Counting the levels of AlH¹³⁺ under −8 at R = 1.5

An electron in ℝ³ has H = −½Δ − 13/r_A − 1/r_B in atomic units, with A and B fixed 1.5 apart. How many states, not counting spin, lie below E = −8?

Intervals for energies are rounded outwards (lower ends down, upper ends up). The percentage comes from the printed numbers.

The united atom, of charge 14, has n < 7/2 there, or 1 + 4 + 9 = 14 states. The classical phase space holds 13.1. None of this is a proof.

With ξ = (r_A+r_B)/1.5, η = (r_B−r_A)/1.5 and axial angular momentum ±m, 2r_Ar_B(H + 8) splits into
X = −∂(ξ²−1)∂ + m²/(ξ²−1) + 9(ξ²−1) − 21ξ and Y = −∂(1−η²)∂ + m²/(1−η²) + 9(1−η²) − 18η.
Its positive prefactor keeps the number of negative directions, so each pair of eigenvalues with αᵢ + βⱼ < 0 is one level under −8, whose united-atom name has l = j+m and n = i+l+1. On Laguerre and Legendre series X and Y are diagonal plus squares. Dropping all squares gives αᵢ ≥ 6(2i+m+1) − m²/4 − 29.75 and βⱼ ≥ l(l+1) − 18. Keeping the squares among the first N and L coefficients raises these floors, and setting the other coefficients to zero gives ceilings. That brackets the number of levels at each m:
N | L | m=0 | m=1 | m=2 | m≥3 | states | time
0 | 0 | 0–17 | 0–11 | 0–7 | 0–4 | 0–61 | 1 ms
2 | 3 | 3–13 | 3–7 | 1 | 0 | 11–29 | 6 ms
3 | 5 | 6–7 | 3 | 1 | 0 | 14–15 | 7 ms
4 | 7 | 6 | 3 | 1 | 0 | 14 | 9 ms

Here are the eigenvalues, each certified to a unit in its last place, and the last β with which each α has a negative sum. All of them grow with m, so the first empty m ends the list.
m = 0: α = −18.2, −8.5, 5.0, 21.4, …; β = −10.3, 3.9, 14.4, 19.9, …. −18.2 pairs up to 14.4 (1sσ to 3dσ); −8.5 pairs up to 3.9 (2sσ, 3pσ); 5.0 pairs up to −10.3 (3sσ).
m = 1: α = −14.7, −2.6, 12.5, …; β = −2.3, 10.3, 19.2, …. −14.7 pairs up to 10.3 (2pπ, 3dπ); −2.6 pairs up to −2.3 (3pπ).
m = 2: α = −10.8, 3.1, …; β = 6.0, 17.4, …. −10.8 pairs up to 6.0 (3dδ).
m = 3: α = −6.7, …; β = 14.9, …. No sum is negative.
That makes exactly 6 + 2×(3 + 1) = 14 states.

The last level in is 3sσ, in [−9.9, −9.8], and the first out is 4fσ, in [−6.8, −6.7]. Phase space was 6.4% too low.

At R = 0.75, X's last terms become 2.25(ξ²−1) − 10.5ξ, and Y's 2.25(1−η²) − 9η.
m = 0: α = −11.6, −6.6, 1.0, 10.9, …; β = −4.5, 3.6, 8.9, 14.0, …. −11.6 pairs up to 8.9 (1sσ to 3dσ); −6.6 pairs up to 3.6 (2sσ, 3pσ); 1.0 pairs up to −4.5 (3sσ).
m = 1: α = −10.8, −3.7, 5.2, …; β = 0.4, 7.6, 13.9, …. −10.8 pairs up to 7.6 (2pπ, 3dπ); −3.7 pairs up to 0.4 (3pπ).
m = 2: α = −9.5, −1.0, …; β = 6.0, 13.5, …. −9.5 pairs up to 6.0 (3dδ).
m = 3: α = −8.0, …; β = 12.8, …. No sum is negative.
That makes exactly 6 + 2×(3 + 1) = 14 states.

At R = 3, X's last terms become 36(ξ²−1) − 42ξ, and Y's 36(1−η²) − 36η.
m = 0: α = −32.8, −11.6, 13.8, 42.5, …; β = −22.2, 4.0, 26.2, 41.7, …. −32.8 pairs up to 26.2 (1sσ to 3dσ); −11.6 pairs up to 4.0 (2sσ, 3pσ); 13.8 pairs up to −22.2 (3sσ).
m = 1: α = −23.3, 0.2, 27.3, …; β = −8.2, 16.2, 36.0, …. −23.3 pairs up to 16.2 (2pπ, 3dπ); 0.2 pairs up to −8.2 (3pπ).
m = 2: α = −13.6, 11.9, …; β = 6.0, 28.5, …. −13.6 pairs up to 6.0 (3dδ).
m = 3: α = −3.8, …; β = 20.4, …. No sum is negative.
That makes exactly 6 + 2×(3 + 1) = 14 states.